Quantum bond vibrations in a C₁₆H₁₂ skeleton with two five-membered rings and one six-membered ring

In a Su–Schrieffer–Heeger model without Coulomb terms, 16 π electrons in all, each of spin ½, move on 16 carbon atoms, bonded along 1–2–3–4–5–6–1, 4–7–8–9–10–11–7, 9–12–13–14–15–16–12. The one-electron matrix h has −t on each of the 18 bonds, and each t is the coordinate of its own untruncated oscillator, with the potential (t − 1)²/κ and the quantum ω. In units of an unstrained bond's hopping, κ = 0.4 and ω = 0.1. Enclose the ground energy E, counted from the free oscillators' zero-point energy.

Bounds are rounded outwards (lower ones down, upper ones up), and both terms of a bond's energy are rounded so as to lower it. The tables' gaps come from the printed numbers.

At t = 1, det(x + h) = (x − 1)(x + 1)(x² + x − 1)(x¹² − x¹¹ − 15x¹⁰ + 14x⁹ + 83x⁸ − 73x⁷ − 206x⁶ + 175x⁵ + 218x⁴ − 191x³ − 65x² + 74x − 12). The occupied Hückel levels are −2.386, −2.130, −1.820, −1.266, −1.000, −0.860, −0.618, −0.543, which before rounding give −21.247. A Lewis structure that doubles 1–6, 2–3, 4–5, 7–8, 9–12, 10–11, 13–14, 15–16, at t = 1.4, gives E ≤ −8·2.4 = −19.2.

At any geometry the electrons' energy is at least −tr|X|, with X = h − μ, and tr|X| ≤ tr(A + XA⁻¹X)/2 for every matrix A > 0. That is quadratic in the t's, so H lies above a set of softened harmonic oscillators. For μ = 0 and a diagonal A, each atom adds −A/2. A bond gains −ct², with c the mean of 1/A on its two atoms, and its ground energy is −c/(1 − κc) + (ω/2)(√(1 − κc) − 1).
A = 1.9, as in McClelland's bound, gives E ≥ −16·0.95 − 18(0.6667 + 0.0056) = −27.3014. Better, take A = 1.8 on the twelve atoms with two bonds and 2.2 on the four atoms with three bonds:
eight bonds of type 2–2: c = 5/9, 1 − κc = 7/9, energy −0.7143 − 0.006
eight bonds of type 2–3: c = 50/99, 1 − κc = 79/99, energy −0.633 − 0.0054
two bonds of type 3–3: c = 5/11, 1 − κc = 9/11, energy −0.5556 − 0.0048
So E ≥ −(12·1.8 + 4·2.2)/2 − 8·0.7203 − 8·0.6384 − 2·0.5604 = −27.1904.

From above, relaxing the bonds to t = 1 + κp, with p the bond order, moves the levels to −2.91, −2.63, −2.27, −1.54, −1.27, −1.09, −0.87, −0.74, at an elastic cost of 2.714. From the unrounded levels, that determinant gives E ≤ −23.933, and mixing in states with one phonon and one electron–hole pair gives E ≤ −23.976 (40 ms). The unrounded levels' HOMO–LUMO gap goes from 0.311 to 0.609. The tables give upper minus lower bound relative to the upper bound's gain over Hückel, here 2.729. The choice A = |X|, with μ at the Fermi level, makes the inequality exact at one geometry. At the relaxed one its diagonal is 1.66, 1.70, 1.63, 1.96, 1.63, 1.70, 1.86, 1.47, 1.87, 1.55, 1.56, 1.85, 1.53, 1.58, 1.58, 1.53. The first two rows are worked above, and each later bound is a separate certificate with a full matrix A.
A | E ≥ | gap
a number | −27.3014 | 122%
by number of bonds | −27.1904 | 118%
|X| with every t ≈ 1.24 | no bound: the oscillators are unstable | undefined
|X| at the relaxed geometry | −24.159 | 6.7%
optimized (40 ms) | −24.149 | 6.3%

At the relaxed geometry the comparison potential touches the true one and is convex, so for classical nuclei that geometry is the global minimum (to 10⁻⁶ in energy). The optimized A leaves frequencies of 0.59 to 0.89 times ω. Against the determinant it loses 0.216, 3.4% of that in the potential's minimum and 96.6% in zero-point energy, while the phonon admixture gains 0.043. Uncertified:
bonds | Hückel p | relaxed t | mean t in the lower bound
1–2, 1–6 | 0.65 | 1.26 | 1.26
2–3, 5–6 | 0.69 | 1.27 | 1.27
3–4, 4–5 | 0.59 | 1.24 | 1.24
4–7 | 0.43 | 1.16 | 1.16
7–8 | 0.71 | 1.31 | 1.29
7–11 | 0.37 | 1.14 | 1.15
8–9 | 0.49 | 1.18 | 1.19
9–10 | 0.38 | 1.14 | 1.15
9–12 | 0.63 | 1.27 | 1.25
10–11 | 0.84 | 1.35 | 1.33
12–13, 12–16 | 0.44 | 1.16 | 1.17
13–14, 15–16 | 0.79 | 1.33 | 1.32
14–15 | 0.46 | 1.16 | 1.18

one change | range of relaxed t | E ≥, relaxed A | E ≥, optimized A | E ≤ | gap
ω = 0.03 | as above | −24.002 | −24.000 | −23.947 | 2.0%
ω = 0.3 | as above | −24.608 | −24.538 | −24.046 | 18%
ω = 0.5 | as above | −25.057 | −24.892 | −24.103 | 28%
ω = 1 | as above | −26.179 | −25.677 | −24.214 | 49%
κ = 0.1 | 1.04 to 1.08 | −21.984 | −21.982 | −21.927 | 8.1%
κ = 0.2 | 1.07 to 1.17 | −22.714 | −22.708 | −22.608 | 7.3%
κ = 0.3 | 1.10 to 1.26 | −23.438 | −23.430 | −23.291 | 6.8%
κ = 1.2 | 1.36 to 2.08 | unstable | −29.890 | −29.544 | 4.2%
κ = 1.5 | 1.42 to 2.37 | unstable | −32.061 | −31.673 | 3.7%